A particle in a polyomino of 18 squares

· · A · · ·
· B C D · ·
E F G H I J
K L M N · ·
O P Q R · ·

A to R are unit squares. Bound the lowest eigenvalue λ of the continuum −∇² in the lettered region, with ψ = 0 on its walls. Where is the coarse lower bound's slack?

Bounds are rounded outwards (lower ones down, upper ones up). Gaps come from the printed bounds.

Enlarging the region lowers λ, so the enclosing 6×5 box gives λ ≥ π²(1/36 + 1/25) ≥ 0.6689. Rounding it into a disc of the same area 18 also lowers it (Faber–Krahn), so λ ≥ 2.4048²π/18 ≥ 1.009. Along a wall-to-wall chord of length ℓ, the kinetic energy is at least π²/ℓ² per unit probability. Summed over the axis-parallel chords through a point, 1/ℓ² is 1/36 + 1/25 = 61/900 in G; 1/36 + 1/16 = 13/144 in F and H; 1/25 + 1/16 = 41/400 in M and Q; 1/16 + 1/16 = 1/8 in L, N, P and R; 1/36 + 1/9 = 5/36 in E; 1/25 + 1/9 = 34/225 in C; and no less in A, B, D, I, J, K and O. So λ ≥ 61π²/900 ≥ 0.6689.

The inscribed 3×4 rectangle BCDFGHLMNPQR gives λ ≤ 25π²/144 ≤ 1.714. A better trial state mixes the normalized ground states of two rectangles, each extended by zero: u₁ on BCDFGHLMNPQR (3×4, level 1.714) and u₂ on EFGHKLMNOPQR (4×3, level 1.714). Where they overlap, (∫uᵢuⱼ, ∫∇uᵢ·∇uⱼ) is (0.794, 0.980) for u₁u₂. These are rounded to the safe side, and ψ = u₁ + u₂ has ∫ψ² ≥ 3.588 and ∫|∇ψ|² ≤ 5.388, so λ ≤ 1.502.

Hersch's method gives each shared edge its own number p, and adds p∫ψ² over that edge to the energy on one side and −p∫ψ² on the other, which changes nothing in total. Each square then separates into intervals with these Robin coefficients at their ends (∞ at walls), and λ is at least the lowest square's level. The table gives each interval's two coefficients and its ground state, with rounded constants and coordinates measured within the square, and adds up the exact levels, each rounded down.

square | x ends: ground state | y ends: ground state | level ≥
A | (∞, ∞): sin(πx) | (−2.95, ∞): sinh(2.93(1−y)) | 9.869 − 8.605 = 1.264
B | (∞, −0.47): sin(1.20x) | (−1.06, ∞): sinh(0.427(1−y)) | 1.431 − 0.183 = 1.248
C | (0.47, 0.74): cos(1.04x − 0.42) | (−0.67, 2.95): sin(0.414(1−y) + 0.14) | 1.084 + 0.171 = 1.255
D | (−0.74, ∞): sin(0.861(1−x)) | (−0.82, ∞): sin(0.722(1−y)) | 0.740 + 0.520 = 1.260
E | (∞, −1.28): sinh(0.943x) | (−0.15, ∞): sin(1.47(1−y)) | −0.889 + 2.158 = 1.269
F | (1.28, −0.19): sin(0.784x + 0.55) | (−0.1, 1.06): cos(0.800y + 0.12) | 0.614 + 0.639 = 1.253
G | (0.19, 0.6): cos(0.841x − 0.22) | (0, 0.67): cos(0.737y) | 0.708 + 0.543 = 1.251
H | (−0.6, 2.93): sin(0.565(1−x) + 0.19) | (0.26, 0.82): cos(0.966y − 0.26) | 0.318 + 0.933 = 1.251
I | (−2.93, 2.95): sinh(2.93(1−x) + 2.8) | (∞, ∞): sin(πy) | −8.585 + 9.869 = 1.284
J | (−2.95, ∞): sinh(2.93(1−x)) | (∞, ∞): sin(πy) | −8.605 + 9.869 = 1.264
K | (∞, −0.83): sin(0.702x) | (0.74, 0.15): cos(0.873y − 0.70) | 0.492 + 0.762 = 1.254
L | (0.83, −0.08): cos(0.737x − 0.84) | (0.76, 0.1): cos(0.848y − 0.73) | 0.542 + 0.719 = 1.261
M | (0.08, 0.65): cos(0.790x − 0.10) | (0.8, 0): cos(0.791(1−y)) | 0.623 + 0.625 = 1.248
N | (−0.65, ∞): sin(0.990(1−x)) | (0.8, −0.26): sin(0.530y + 0.58) | 0.979 + 0.280 = 1.259
O | (∞, −0.82): sin(0.722x) | (∞, −0.74): sin(0.861y) | 0.520 + 0.740 = 1.260
P | (0.82, −0.06): cos(0.750x − 0.83) | (∞, −0.76): sin(0.828y) | 0.562 + 0.686 = 1.248
Q | (0.06, 0.76): cos(0.820x − 0.073) | (∞, −0.8): sin(0.759y) | 0.672 + 0.576 = 1.248
R | (−0.76, ∞): sin(0.828(1−x)) | (∞, −0.8): sin(0.759y) | 0.686 + 0.576 = 1.262

Hence λ ≥ 1.248, set by B, M, P and Q. Subdividing tightens this. Each row below uses the optimal p on its grid for the lower bound, and Rayleigh–Ritz with piecewise biquadratic functions for the upper one. Graded parts grow as 1:3:5:… from both ends.

parts per side | numbers p | functions | lower | upper | gap/upper | time
1 | 25 | 51 | 1.254 | 1.315 | 4.6% | 9 ms
2 equal | 122 | 245 | 1.273 | 1.308 | 2.7% | 30 ms
4 equal | 532 | 1065 | 1.288 | 1.306 | 1.4% | 50 ms
8 equal | 2216 | 4433 | 1.2967 | 1.3040 | 0.56% | 0.2 s
8 graded | 2216 | 4433 | 1.2998 | 1.3034 | 0.28% | 0.3 s
16 graded | 9040 | 18081 | 1.3022 | 1.3033 | 0.084% | 0.8 s

The certificate's 1.248 closes 81% of the gap between Faber–Krahn's 1.009 and the upper bound 1.3033.

With undivided squares, the best p makes all 18 levels equal, and their Lagrange multipliers act as probabilities. On the best trial state the 18 inequalities have a total slack of 1.3033 − 1.254 ≈ 0.049. The shares, uncertified, are:

square | multiplier | trial probability | slack
M | 18.0% | 19.1% | 0.5%
G | 18.5% | 18.6% | 1.8%
L | 15.6% | 16.3% | 1.0%
F | 13.1% | 12.5% | 37.0%
H | 6.4% | 5.8% | 21.4%
N | 4.7% | 4.9% | 2.8%
C | 5.6% | 4.7% | 16.3%
Q | 3.9% | 4.3% | <0.1%
P | 3.7% | 4.0% | <0.1%
K | 3.2% | 3.1% | 0.6%
B | 2.1% | 1.9% | 7.3%
E | 1.7% | 1.5% | 5.2%
D | 1.5% | 1.3% | 2.7%
R | 0.9% | 1.0% | <0.1%
O | 0.8% | 0.8% | <0.1%
I | 0.2% | 0.1% | 2.0%
A | 0.1% | 0.1% | 1.4%
J | <0.1% | <0.1% | <0.1%